A sum of squares for a Heisenberg magnet on a square pyramid

Site i has spin sᵢ and spin vector Sᵢ (ħ = 1). Enclose the lowest eigenvalue E₀ of
  (a) H = S₁·S₂ + S₁·S₄ + S₁·S₅ + S₂·S₃ + S₂·S₅ + S₃·S₄ + S₃·S₅ + S₄·S₅, with all spins 1/2
  (b) H = 2S₁·S₂ + 2S₁·S₄ + 3S₁·S₅ + 2S₂·S₃ + 3S₂·S₅ + 2S₃·S₄ + 3S₃·S₅ + 3S₄·S₅, with all spins 1/2
  (c) H = 2S₁·S₂ + 2S₁·S₄ + S₁·S₅ + 2S₂·S₃ + S₂·S₅ + 2S₃·S₄ + S₃·S₅ + S₄·S₅, with all spins 1/2

Bounds are rounded outwards (lower ones down, upper ones up). Percentages come from the rounded numbers as printed.

(a) The aim is to write the energy as a constant plus squares A†A, whose means cannot be negative. Write [i j] for 4Sᵢ·Sⱼ. For spins ½, [i j]² = 3 − 2[i j] and [i j][j k] + [j k][i j] = 2[i k]. H is unchanged by the site permutations (1 2 3 4) and (1 3). Average the ground state over the group that these generate, and write ≃ between operators that then have equal means. Let K = 4H ≃ 4[1 2] + 4[1 5], and take
  A₁ = 9 + 2[1 2] + [1 5] + 2[2 3] + 2[2 5] + [3 5] − [4 5]
    A₁² = 126 + 32[1 2] + 24[1 5] + 32[2 3] + 36[2 5] + 24[3 5] − 20[4 5] + 10[1 3] + 4[1 2][3 5] − 4[1 2][4 5] + 4[1 5][2 3] − 2[1 4] − 4[2 3][4 5] − 4[2 4] − 2[3 4] ≃ 126 + 60[1 2] + 64[1 5] + 6[1 3]
Let W = A₁², and compare it with the energy term by term:
operator | coefficient in W | in 16K
[1 2] | 60 | 64
[1 5] | 64 | 64
[1 3] | 6 | 0
1 | 126 | 0
So 16K ≃ W − 126 + 4[1 2] − 6[1 3]. As ⟨W⟩ ≥ 0 and each bracket is −3 or 1, 4E₀ ≥ (−126 − 12 − 6)/16 = −9.

For an upper bound, take the state with
  S₂ + S₄ (spin 1) and S₁ + S₃ (spin 1) coupled to spin 0, with scalar product −2
  S₅ᶻ = 1/2
In a group of sites at its largest spin p, Sᵢ acts as sᵢ/p times the group's spin, and an inner bond gives sᵢsⱼ. A bond between separate factors of the state gives ⟨Sᵢᶻ⟩⟨Sⱼᶻ⟩. This gives ⟨H⟩ = −1/2 − 1/2 − 1/2 − 1/2 = −2.

Hence −2.25 ≤ E₀ ≤ −2, a gap of 13% of the trial energy's depth below the spectrum's mean (at 0). Numerically (uncertified) E₀ ≈ −2.0000, so the lower bound has all of the slack.

(b) Average as before. Let K = 4H ≃ 8[1 2] + 12[1 5], and take
  A₁ = 10 + 4[1 2] + 2[1 4] + 4[1 5] + 3[2 5] − [3 5]
    A₁² = 238 + 72[1 2] + 32[1 4] + 72[1 5] + 74[2 5] − 22[3 5] + 16[2 4] − 8[1 2][3 5] + 16[4 5] + 12[1 4][2 5] − 4[1 4][3 5] − 8[1 3] − 6[2 3] ≃ 238 + 98[1 2] + 140[1 5] + 8[1 3]
Let W = A₁²:
operator | in W | in 12K
[1 2] | 98 | 96
[1 5] | 140 | 144
[1 3] | 8 | 0
1 | 238 | 0
So 12K ≃ W − 238 − 2[1 2] + 4[1 5] − 8[1 3]. Thus 4E₀ ≥ (−238 − 2 − 12 − 8)/12 = −65/3 ≥ −21.6667.

For an upper bound, take a + b, where a = (1,2)(3,5), b = (2,5)(3,4) are products of singlets (↑↓ − ↓↑)/√2, with the free spin up. Between two of them, Sᵢ·Sⱼ is −3/4 or 3/4 times the overlap if their bonds link i to j in an odd or even number of steps, and otherwise 0. So
  ⟨a|H|a⟩ = (3/4)(−2 − 3) = −15/4
  ⟨a|b⟩ = −1/4, ⟨a|H|b⟩ = (−3/16)(−2 + 2 + 3 + 2 − 3 − 2 − 3 + 3) = 0
  ⟨b|H|b⟩ = (3/4)(−3 − 2) = −15/4
and ⟨H⟩ = [−15/4 − 15/4]/[1 + 2·(−1/4) + 1] = −5.

Hence −5.4167 ≤ E₀ ≤ −5, a gap of 8.3% of the trial energy's depth below the spectrum's mean (at 0). Numerically E₀ ≈ −5.0000, so the lower bound has all of the slack.

(c) Average as before. Let K = 4H ≃ 8[1 2] + 4[1 5], and take
  A₁ = 7 + 2[1 2] + 2[1 4] + [1 5]
    A₁² = 76 + 20[1 2] + 20[1 4] + 12[1 5] + 8[2 4] + 4[2 5] + 4[4 5] ≃ 76 + 40[1 2] + 20[1 5] + 8[1 3]
Let W = A₁²:
operator | in W | in 5K
[1 2] | 40 | 40
[1 5] | 20 | 20
[1 3] | 8 | 0
1 | 76 | 0
So 5K ≃ W − 76 − 8[1 3]. Thus 4E₀ ≥ (−76 − 8)/5 = −84/5 = −16.8.

For an upper bound, take the state with
  S₂ + S₄ (spin 1) and S₁ + S₃ (spin 1) coupled to spin 0, with scalar product −2
  S₅ᶻ = 1/2
This gives ⟨H⟩ = 2·(−1/2) + 2·(−1/2) + 2·(−1/2) + 2·(−1/2) = −4.

Hence −4.2 ≤ E₀ ≤ −4, a gap of 5.0% of the trial energy's depth below the spectrum's mean (at 0). Numerically E₀ ≈ −4.0000, so the lower bound has all of the slack.